Bounds on the charge gap of an acyclic C₁₁H₁₃ radical in the Hubbard model

The molecule is C₁₁H₁₃, with the SMILES [CH2]C=C(C=C)C=C(C=C)C=C. Its 11 carbons, numbered in that order, have one π orbital each, and the 10 bonds are 1–2–3–4–5, 6–7–8–9, 10–11, 3–6 and 7–10. The Hamiltonian is H = −t Σ hᵢⱼ + U Σ nᵢ↑nᵢ↓, where hᵢⱼ = Σσ (c†ᵢσ cⱼσ + h.c.) hops along a bond. Here t = 1 and U = 8, so energies are in units of t.

E(N) is the lowest energy of this finite lattice model with N π electrons and any spin. We bound Δ = E(12) + E(10) − 2E(11), the model's ionization energy less its electron affinity.

Bounds are rounded outwards (lower ones down, upper ones up, after a tiny safety margin that can shift even round values). Differences and percentages come from the printed numbers.

The Hückel levels are ±2.136, ±1.732, ±1 (twice), ±0.662 and 0, so 11 free electrons leave an open shell, with one in the orbital at 0. Atom by atom, the frontier orbital is (0.41, 0, −0.41, 0, 0.41, 0, 0.41, 0, −0.41, 0, −0.41) at 0. The graph is bipartite, so particle–hole symmetry gives E(12) = E(10) + 8.

energy | N = 10 | N = 11 | N = 12 | second difference
free electrons | −13.060 | −13.060 | −13.060 | 0.000
least interaction energy | 0 | 0 | 8 | 8
best determinant found (upper bounds) | −3.494 | −2.457 | 4.506 | 5.926
Lanczos vector (upper bounds) | −5.049 | −3.359 | 2.951 | 4.620

The Lanczos vectors have spins 0, 1/2 and 0. To prove Δ > 0, lower bounds on E(10) and E(12) must add up to more than 2×(−3.359) = −6.718. For each N we minimize ⟨H⟩ over moments for which ⟨A†B⟩ is a positive semidefinite matrix and ⟨A†(Σnᵢ − N)⟩ = 0, averaging over the eight permutations of the atoms that preserve H, and verify the dual solution in interval arithmetic. For N = 11 every multiplet has a member with total Sᶻ = ½, so that is fixed too. Rung 0 draws A and B from 1, cᵢσ, nᵢ, nᵢ↑nᵢ↓, cᵢ↑cᵢ↓ and the spins Sᵢ, and each later rung adds a family, all together with adjoints, spin-rotated images and i ↔ j.

rung | added | most moments | seconds | E(10) ≥ | E(11) ≥ | E(12) ≥ | Δ ≥ | Δ ≤
0 | – | 123 | 0.2 | −13.060 | −13.060 | −5.060 | −11.402 | 24.022
1 | nᵢ↓cᵢ↑ on the 11 atoms | 163 | 0.3 | −6.480 | −4.182 | 1.520 | 1.758 | 6.266
2 | Sᶻᵢcⱼ↑ + S⁻ᵢcⱼ↓ on the 10 bonds | 286 | 0.6 | −5.690 | −3.708 | 2.310 | 3.338 | 5.318
3 | Sᶻᵢcₖ↑ + S⁻ᵢcₖ↓ on the 11 pairs i, k two bonds apart | 491 | 1.4 | −5.519 | −3.501 | 2.481 | 3.680 | 4.904
4 | three-site density matrices, ρ ⪰ 0 on the 11 connected triples | 709 | 3.7 | −5.265 | −3.481 | 2.735 | 4.188 | 4.864
5 | nᵢcⱼ↑ on the 10 bonds | 898 | 8.4 | −5.248 | −3.464 | 2.752 | 4.222 | 4.830
6 | Sᶻᵢ(nⱼ↓ − ½)cⱼ↑ + S⁻ᵢ(nⱼ↑ − ½)cⱼ↓ on the 10 bonds | 1139 | 13 | −5.143 | −3.413 | 2.857 | 4.432 | 4.728
7 | c†ᵢσ cⱼσ′ and cᵢσ cⱼσ′ on the 10 bonds | 1264 | 14 | −5.143 | −3.412 | 2.857 | 4.432 | 4.726
8 | the spin-½ parts of c†cc, one factor per atom, on the 11 connected triples | 2384 | 81 | −5.126 | −3.405 | 2.874 | 4.466 | 4.712

Rung 1 is the first to prove Δ > 0. By the last, 11 electrons are favoured over both 10 and 12 for every chemical potential between −3.359 + 5.126 = 1.767 and 2.874 + 3.359 = 6.233. Rung 2 shows that the determinants' 5.926 is too high. The last brackets on the three energies are 0.077, 0.046 and 0.077 wide, which makes that on Δ 0.246 wide, or 5.3% of the trial states' |Δ|.

Rung 8 gives these bounds when it is told less about the sector.

rung 8 with | E(10) ≥ | E(11) ≥ | E(12) ≥ | Δ ≥ | Δ ≤
no condition on Sᶻ | −5.126 | −3.437 | 2.874 | 4.466 | 4.776
only ⟨Σnᵢ⟩ = N | −5.126 | −3.437 | 2.874 | 4.466 | 4.776

These are some of the last rung's uncertified moments, with the symmetry-averaged trial states' in brackets.

moment | N = 10 | N = 11 | N = 12
⟨n₁⟩ | 0.960 (0.961) | 1.000 (1.000) | 1.040 (1.039)
⟨n₂⟩ | 0.923 (0.926) | 1.000 (1.000) | 1.077 (1.074)
⟨n₃⟩ | 0.814 (0.803) | 1.000 (1.000) | 1.187 (1.197)
⟨n₆⟩ | 0.842 (0.847) | 1.000 (1.000) | 1.158 (1.153)
Σ⟨nᵢ↑nᵢ↓⟩ | 0.324 (0.320) | 0.380 (0.376) | 1.324 (1.321)

For other values of U rung 8 gives:

U | E(10) | E(11) | E(12) | Δ ≥ | trial Δ | Δ ≤
1 | [−11.004, −10.998] | [−10.597, −10.589] | [−10.004, −9.998] | 0.170 | 0.182 | 0.198
2 | [−9.392, −9.369] | [−8.621, −8.594] | [−7.392, −7.369] | 0.404 | 0.450 | 0.504
4 | [−7.216, −7.152] | [−5.929, −5.872] | [−3.216, −3.152] | 1.312 | 1.440 | 1.554
16 | [−3.710, −3.663] | [−1.777, −1.751] | [12.290, 12.337] | 12.082 | 12.176 | 12.228